The vertical singlet–triplet gap of orotic acid, by partitioning

Orotic acid, C₅H₄N₂O₄, has the SMILES OC(=O)c1cc(=O)[nH]c(=O)[nH]1, whose order numbers its heavy atoms. It is held planar, with these (y, z) in Å: O1 (−1.10, 2.59), C2 (0.16, 2.10), O3 (1.15, 2.78), C4 (0.16, 0.60), C5 (1.32, −0.09), C6 (1.31, −1.55), O7 (2.29, −2.28), N8 (0, −2.10), C9 (−1.21, −1.42), O10 (−2.30, −1.97), N11 (−1.06, −0.04), H on O1 (−1.02, 3.56). The other hydrogens lie on the outer bisectors, with C–H = 1.09 Å and N–H = 1.01 Å. Ĥ is the Coulomb Hamiltonian of 8 of its 14 valence π electrons (72 electrons in all are frozen) in 8 orbitals: π₄² π₅² π₆² π₇² of Hartree–Fock (RHF) in 6-31G, and the 4 virtual π combinations closest to the STO-3G space. Its rounded integrals define a finite-basis problem, not the continuum one. Energies are in mEh, with totals counted from E(RHF) = −599.793 Eh. The Fock levels are π₄ −549 (36% on O1), π₅ −525 (33% on O3), π₆ −439 (46% on N8), π₇ −380 (37% on C5), π₈ 86, π₉ 205 (33% on C9), π₁₀ 234 (31% on C2) and π₁₁ 362. Percentages are uncertified weights of orbitals on atoms and, below, of vectors in excitations i → a of the RHF determinant (only the largest are listed). The active orbitals are then relaxed to minimize the mean energy of the two states below (CASSCF), and keep their names.

Bound G = E(triplet) − E(singlet) between the lowest states of each spin in these orbitals (labels in Cs), from growing sets of perturbatively selected configurations. Bounds are rounded outwards. Widths are taken from the printed bounds; other table entries, intermediate steps and diagnostics use unrounded values.

As an exception, the bounds on G come from the printed bounds on the two energies. The Ritz bound U is rounded up.

Each set starts from the heaviest configuration in its spin's lowest state, as found by an untimed diagonalization. The kept configurations give a Ritz bound U, with residual r. Replacing Ĥ's block among the others by anything smaller gives a lower bound, as a small Schur complement. Two choices are a flat floor q, and a scaled diagonal U + κ(D − U), with D each configuration's mean energy. The best q and κ are found from that whole block, and proved by Cholesky factorizations. For small r, the scaled bound is usually about U − e₂/κ, where e₂ = Σr²/(D − U) is the second-order correction.

The singlet (1764 ¹A′ states) starts from RHF's occupations. Its largest second-order terms are 4.98 (π₇² → π₈²), 4.08 (π₄ π₅ → π₈ π₁₀) and 2.71 (π₆² → π₉²). With a residual norm of 236.73 and q = 182, the flat bound is 91.80 − √(90.20² + 236.73²) ≈ −161.6.
kept | ms | U | ‖r‖ | q | flat bound | e₂ | κ | scaled bound | state that limits κ
1 | 11000 | 1.7 | 237 | 182 | −161.6 | 54.9 | 0.36 | −113.1 | 21% π₆ → π₈
6 | 23000 | −13.3 | 219 | 185 | −159.1 | 44.0 | 0.38 | −109.3 | 21% π₆ → π₈
29 | 19000 | −37.7 | 168 | 197 | −132.9 | 22.7 | 0.42 | −89.0 | 15% π₆ π₇ → π₈²
108 | 54000 | −60.0 | 83.2 | 217 | −91.8 | 4.06 | 0.53 | −68.5 | 5.0% π₅ π₆ π₇ → π₈² π₁₀
312 | 5600 | −63.3 | 54.8 | 300 | −74.1 | 1.50 | 0.55 | −66.4 | 4.5% π₄ π₇² → π₈² π₉
795 | 4300 | −64.86 | 21.4 | 624 | −65.62 | 0.206 | 0.66 | −65.20 | 1.8% π₄ π₆ π₇ → π₈ π₁₀²
With 312 kept, the scaled bound is 1.3 under the uncertified −65.093, and the flat one 9.0. Plain U − e₂ is no bound: with 1 kept it gives −53.2, above that −65.093.

The triplet (2352 ³A′ states) starts from π₇ → π₈. Its largest second-order terms are 22.4 (π₇ → π₁₁), 13.0 (π₇ → π₁₀) and 8.75 (π₅ → π₈). With a residual norm of 235.23 and q = 172, the flat bound is 167.81 − √(4.19² + 235.23²) ≈ −67.5.
kept | ms | U | ‖r‖ | q | flat bound | e₂ | κ | scaled bound | state that limits κ
1 | 60000 | 163.7 | 235 | 172 | −67.5 | 96.0 | 0.03 | −59.6 | 64% π₆ → π₈
7 | 52000 | 118.2 | 209 | 272 | −29.0 | 43.2 | 0.33 | 18.4 | 33% π₇ → π₉
34 | 5800 | 98.3 | 175 | 337 | −1.9 | 27.0 | 0.38 | 34.0 | 22% π₆ π₇ → π₈²
132 | 51000 | 82.9 | 135 | 376 | 20.9 | 14.7 | 0.46 | 49.8 | 17% π₅ π₆ → π₈²
399 | 15000 | 68.9 | 67.5 | 510 | 56.3 | 2.72 | 0.56 | 63.5 | 4.2% π₅² π₆ → π₈² π₁₀
1060 | 19000 | 66.33 | 33.3 | 527 | 63.46 | 0.557 | 0.66 | 65.43 | 3.0% π₅ π₆ π₇² → π₈² π₁₀ π₁₁
With 399 kept, the scaled bound is 2.2 under the uncertified 65.721, and the flat one 9.4. Plain U − e₂ is no bound: with 1 kept it gives 67.7, above that 65.721. Ignoring the signs outside the kept 399, as Gershgorin's discs do, would cut κ from 0.56 to −0.99.

Row by row, with the better lower bound, G lies in [−61.3, 276.8], [31.7, 227.5], [71.7, 187.3], [109.8, 151.4], [126.8, 135.3] and [130.29, 131.53]. The last is [3.545, 3.580] eV, with a width of 0.95% of the uncertified |G| = 130.8 mEh. In this space the singlet is lower, as row 2 is the first to show.